Contact forces on a line: energy bounds for ABC with masses 6 : 2 : 1

Particles on a continuous line, at zero total momentum, have H = Σpᵢ²/2mᵢ − Σgᵢⱼ δ(xᵢ − xⱼ), with ħ = 1, masses m_A = 6, m_B = 2 and m_C = 1, and couplings g_AC = 1, g_BC = 2 and g_AB = 1, 2 or 5. Bound the bottom E of the spectrum of ABC, and test its stability.

Bounds given as decimals are rounded outwards (lower ones down, upper ones up), and decimal values of ε down. Percentages come from the printed numbers.

Pairs. If the kinetic energy is shared out as Σaᵢⱼpᵢⱼ², with pᵢⱼ conjugate to xᵢ − xⱼ, each attractive pair contributes at least −g²/4a. With μ the reduced mass, the naive a = 1/(4μ) drops the pairs' overall motion, and Hall and Post's a = (mᵢ + mⱼ)/(2μΣm) does not. Their optimized version also mixes spectators' momenta into each pᵢⱼ (particles are numbered alphabetically). Percentages are gaps to the best upper bound, relative to its size.
For g_AB = 1, the attractive pairs AB, AC and BC get a = (1/6, 7/24, 3/8) and E ≥ −3/2 − 6/7 − 8/3 = −211/42 (51%), or a = (8/27, 49/108, 1/4) and E ≥ −27/32 − 27/49 − 4 ≥ −5.395 (62%). With p₁₂ = (p₁ − p₂)/2, p₁₃ = (p₁ − p₃)/2 + (1/6)p₂ and p₂₃ = (p₂ − p₃)/2 + (1/6)p₁, the shares can be a = (0.2400, 0.2700, 0.5700), rounded down, and E ≥ −3.722 (12%).
For g_AB = 2, the attractive pairs AB, AC and BC get a = (1/6, 7/24, 3/8) and E ≥ −6 − 6/7 − 8/3 = −200/21 (61%), or a = (8/27, 49/108, 1/4) and E ≥ −27/8 − 27/49 − 4 ≥ −7.927 (34%). With p₁₂ = (p₁ − p₂)/2 + (1/12)p₃, p₁₃ = (p₁ − p₃)/2 + (1/3)p₂ and p₂₃ = (p₂ − p₃)/2 + (9/32)p₁, the shares can be a = (0.30367, 0.23591, 0.48283), rounded down, and E ≥ −6.424 (8.6%).
For g_AB = 5, the attractive pairs AB, AC and BC get a = (1/6, 7/24, 3/8) and E ≥ −75/2 − 6/7 − 8/3 = −1723/42 (85%), or a = (8/27, 49/108, 1/4) and E ≥ −675/32 − 27/49 − 4 ≥ −25.65 (16%). With p₁₂ = (p₁ − p₂)/2 + (3/16)p₃, p₁₃ = (p₁ − p₃)/2 + (34/73)p₂ and p₂₃ = (p₂ − p₃)/2 + (65/152)p₁, the shares can be a = (0.33098, 0.20388, 0.40340), rounded down, and E ≥ −22.59 (2.1%).

Orderings. Cut space into the orderings of the particles, and split each contact's g into shares y and y′ for the two orderings that meet there. In one ordering, give the particles numbers u that step up by y from left to right. Completing the squares |∂ᵢΨ + 2mᵢuᵢΨ|², with Σmu shifted to 0, absorbs those shares and leaves the energy ε = −2[Σmu² − (Σmu)²/Σm], so E ≥ min ε. One choice is y = g/2. Another is Barta's, 2mᵢuᵢ = −∂ᵢ ln ψ for ψ = exp(−Σκᵢⱼ|xᵢ − xⱼ|) with κ = μg, and then ε is ψ's local energy. Mirror images are counted together.
For g_AB = 1, κ = 3/2 (AB), 6/7 (AC) and 4/3 (BC).
ordering | ε for y = g/2 | 2mu from ψ | its ε
ABC | −37/9 | −33/14, 1/6, 46/21 | −241/84
ACB | −61/9 | −33/14, −10/21, 17/6 | −31/12
BAC | −13/9 | −17/6, 9/14, 46/21 | −373/84
Halving is limited by ACB, where u = (0, 1/2, 3/2) and E ≥ −2[19/4 − (7/2)²/9] = −61/9 (104%). Barta's choice is limited by BAC, and gives E ≥ −373/84 (34%).
For g_AB = 2, κ = 3 (AB), 6/7 (AC) and 4/3 (BC).
ordering | ε for y = g/2 | 2mu from ψ | its ε
ABC | −76/9 | −27/7, 5/3, 46/21 | −13/3
ACB | −61/9 | −27/7, −10/21, 13/3 | −127/21
BAC | −4 | −13/3, 15/7, 46/21 | −157/21
Halving is limited by ABC, where u = (0, 1, 2) and E ≥ −2[6 − 4²/9] = −76/9 (43%). Barta's choice is limited by BAC, and gives E ≥ −157/21 (26%).
For g_AB = 5, κ = 15/2 (AB), 6/7 (AC) and 4/3 (BC).
ordering | ε for y = g/2 | 2mu from ψ | its ε
ABC | −301/9 | −117/14, 37/6, 46/21 | −1489/84
ACB | −61/9 | −117/14, −10/21, 53/6 | −2137/84
BAC | −21 | −53/6, 93/14, 46/21 | −307/12
Halving is limited by ABC, where u = (0, 5/2, 7/2) and E ≥ −2[99/4 − (17/2)²/9] = −301/9 (51%). Barta's choice is limited by BAC, and gives E ≥ −307/12 (16%).

Best shares. Maximizing min ε, with y + y′ ≥ g at each contact, is a convex problem, whose solution is rounded here. The last column compares its multipliers with the orderings' probabilities in the best one-term trial state, each rounded so that they add up to 1. For g_AB = 1:
ordering | y | ε | probability
ABC | 0.335, 1.05 | −3.347 | 0.353 / 0.373
ACB | 0.099, 0.95 | −3.349 | 0.254 / 0.280
BAC | 0.665, 0.901 | −3.352 | 0.393 / 0.347
So E ≥ −3.352, and with six decimals in y, E ≥ −3.350 (0.75%, 0.05 s).
For g_AB = 2:
ordering | y | ε | probability
ABC | 0.882, 0.764 | −5.947 | 0.361 / 0.400
ACB | 0.166, 1.236 | −5.958 | 0.213 / 0.210
BAC | 1.118, 0.834 | −5.955 | 0.426 / 0.390
So E ≥ −5.958, and with six decimals in y, E ≥ −5.952 (0.57%, 0.01 s).
For g_AB = 5:
ordering | y | ε | probability
ABC | 2.455, −0.319 | −22.21 | 0.404 / 0.431
ACB | 0.391, 2.319 | −22.18 | 0.132 / 0.122
BAC | 2.545, 0.609 | −22.19 | 0.464 / 0.447
So E ≥ −22.21, and with six decimals in y, E ≥ −22.192 (0.31%, 0.02 s).

Upper bounds. The state exp(−Σ c × gap between neighbours) is continuous if each rate c depends only on the two groups that the gap separates, and an ordering then has weight Π1/c, as does its mirror image.
For g_AB = 1, ψ has c = 33/14 (A|BC), 17/6 (B|AC) and 46/21 (C|AB), and the weighted mean of its ε gives E ≤ −3.286. Rates (2.6, 2.8, 2.1) give −3.306, and a sum of six such terms gives −3.325 (0.7 s).
For g_AB = 2, ψ has c = 27/7 (A|BC), 13/3 (B|AC) and 46/21 (C|AB), and the weighted mean of its ε gives E ≤ −5.862. Rates (4.1, 4.2, 2.2) give −5.893, and a sum of six such terms gives −5.918 (0.7 s).
For g_AB = 5, ψ has c = 117/14 (A|BC), 53/6 (B|AC) and 46/21 (C|AB), and the weighted mean of its ε gives E ≤ −21.98. Rates (8.8, 8.5, 2.4) give −22.078, and a sum of six such terms gives −22.124 (1.3 s).

Result. The same method bounds the fragments, whose energies are the break-up thresholds. For g_AB = 1, −3.350 ≤ E ≤ −3.325. The thresholds obey E(BC) ≥ −4/3, E(AB) ≥ −3/4 and E(AC) ≥ −3/7, so ABC is stable by at least 1.9. For g_AB = 2, −5.952 ≤ E ≤ −5.918. The thresholds obey E(AB) ≥ −3, E(BC) ≥ −4/3 and E(AC) ≥ −3/7, so ABC is stable by at least 2.9. For g_AB = 5, −22.192 ≤ E ≤ −22.124. The thresholds obey E(AB) ≥ −75/4, E(BC) ≥ −4/3 and E(AC) ≥ −3/7, so ABC is stable by at least 3.3.